The first gap of a non-separable two-dimensional optical lattice, without searching the zone

An atom in the infinite continuum has H = −(∂x² + ∂y²) + V, of period 2π in each coordinate, with

V = −2 C₁ − 2.5 C₂ − 1.5 C₃ − 3 C₄
C₁ = cos x
C₂ = cos y
C₃ = cos 2y
C₄ = cos x cos 2y

All quantities are dimensionless, and Eₙ(k) is the nth Bloch level. Bound Δ = min E₂(k) − max E₁(k).

Bounds are rounded outwards (lower ones down, upper ones up). Percentages and bounds on Δ come from the printed numbers.

First compare with separable potentials. For factors in [−1, 1], a product falls short of 1 by at most the sum of their shortfalls, and is at most the mean of their squares. Both bounds are exact at the origin:

−1 + cos x + cos 2y ≤ C₄ ≤ 1/2 + (1/4) cos 2x + (1/4) cos 4y
V ≥ V₋ = −1.5 − 2 cos x − 0.75 cos 2x − 2.5 cos y − 1.5 cos 2y − 0.75 cos 4y
V ≤ V₊ = 3 − 5 cos x − 2.5 cos y − 4.5 cos 2y

Their bands are sums of one-dimensional bands, whose edges are periodic or antiperiodic levels. Leaving out the constants:

axis | V₋: band 1 starts above | V₋: band 2 starts above | V₊: band 1 ends below
x | −1.360 | 0.822 | −3.484
y | −2.253 | 1.003 | −4.044

So E₁ ≤ 3 − 3.484 − 4.044 = −4.528 and, exciting along x, E₂ ≥ −1.5 + 0.822 − 2.253 = −2.931. That proves Δ ≥ 1.597.

Next put walls at x, y = ±π. Every Bloch state is allowed by free (Neumann) walls, and every state within hard (Dirichlet) walls obeys any Bloch condition. So at all k, E₂ is at least the second free level N₂, and E₁ at most the first hard level D₁. The box's states separate by parity. Term by term, V ≥ v = −(2×1 + 2.5×1 + 1.5×1 + 3×1) = −9.

The factor cosⁿ(x/2) vanishes on the walls, and has ⟨−∂x²⟩ = n²/(8n − 4) and ⟨cos hx⟩ = n!²/[(n − h)!(n + h)!]. The product with n = 5 and 8 has kinetic energy 25/36 + 16/15, and ⟨C₁⟩ = 5/6, ⟨C₂⟩ = 8/9, ⟨C₃⟩ = 28/45 and ⟨C₄⟩ = 14/27. So D₁ ≤ −4.616, which with the bound from V₋ gives Δ ≥ 1.685.

N₂ is the least of the second all-even free level and the other parities' lowest ones.

In large bases of sines and cosines, Ritz's method and a Schur complement, with V ≥ −9 on the omitted functions, give:

walls | first function | its energy | lowest level | second level
free | 1 | 0 | [−4.694, −4.693] | [−0.296, −0.295]
free | sin(y/2) | 1.5 | [−0.337, −0.336] | –
free | sin(x/2) | 1.25 | [−2.18520, −2.18519] | –
free | sin(x/2) sin(y/2) | 2.75 | [1.372, 1.373] | –
hard | cos(x/2) cos(y/2) | −1.75 | [−4.69274, −4.69273] | –

So N₂ ≥ −2.18520, from the sin(x/2) level, D₁ ≤ −4.69273, and Δ ≥ 2.50753. Conversely, E₂ ≤ −2.18519 at k = (1/2, 0) and E₁ ≥ −4.69274 at (1/2, 1/2), so Δ ≤ 2.50755. Reflected in the walls, a box's states are Bloch states, and here the walls lose nothing within the precision. Smaller bases, with at least one function for each level, fall short of that upper bound on Δ as follows.

kinetic energy up to | free functions | N₂ ≥ | D₁ ≤ | Δ ≥ | relative shortfall | time
1 | 6 | −8.13 | −1.74 | −6.39 | 355% | 36 ms
2.5 | 13 | −6.70 | −3.63 | −3.07 | 222% | 0.1 s
5 | 22 | −4.36 | −3.96 | −0.40 | 116% | 89 ms
10 | 39 | −2.63 | −4.55 | 1.92 | 23% | 72 ms
20 | 71 | −2.190 | −4.676 | 2.486 | 0.86% | 64 ms
40 | 139 | −2.18521 | −4.69264 | 2.50743 | 0.0048% | 85 ms

Moving one pair of walls to 0 and 2π gives N₂ ≥ −4.693 and D₁ ≤ −2.184 for x; N₂ ≥ −4.694 and D₁ ≤ −0.332 for y. Each of these fails to separate the bands.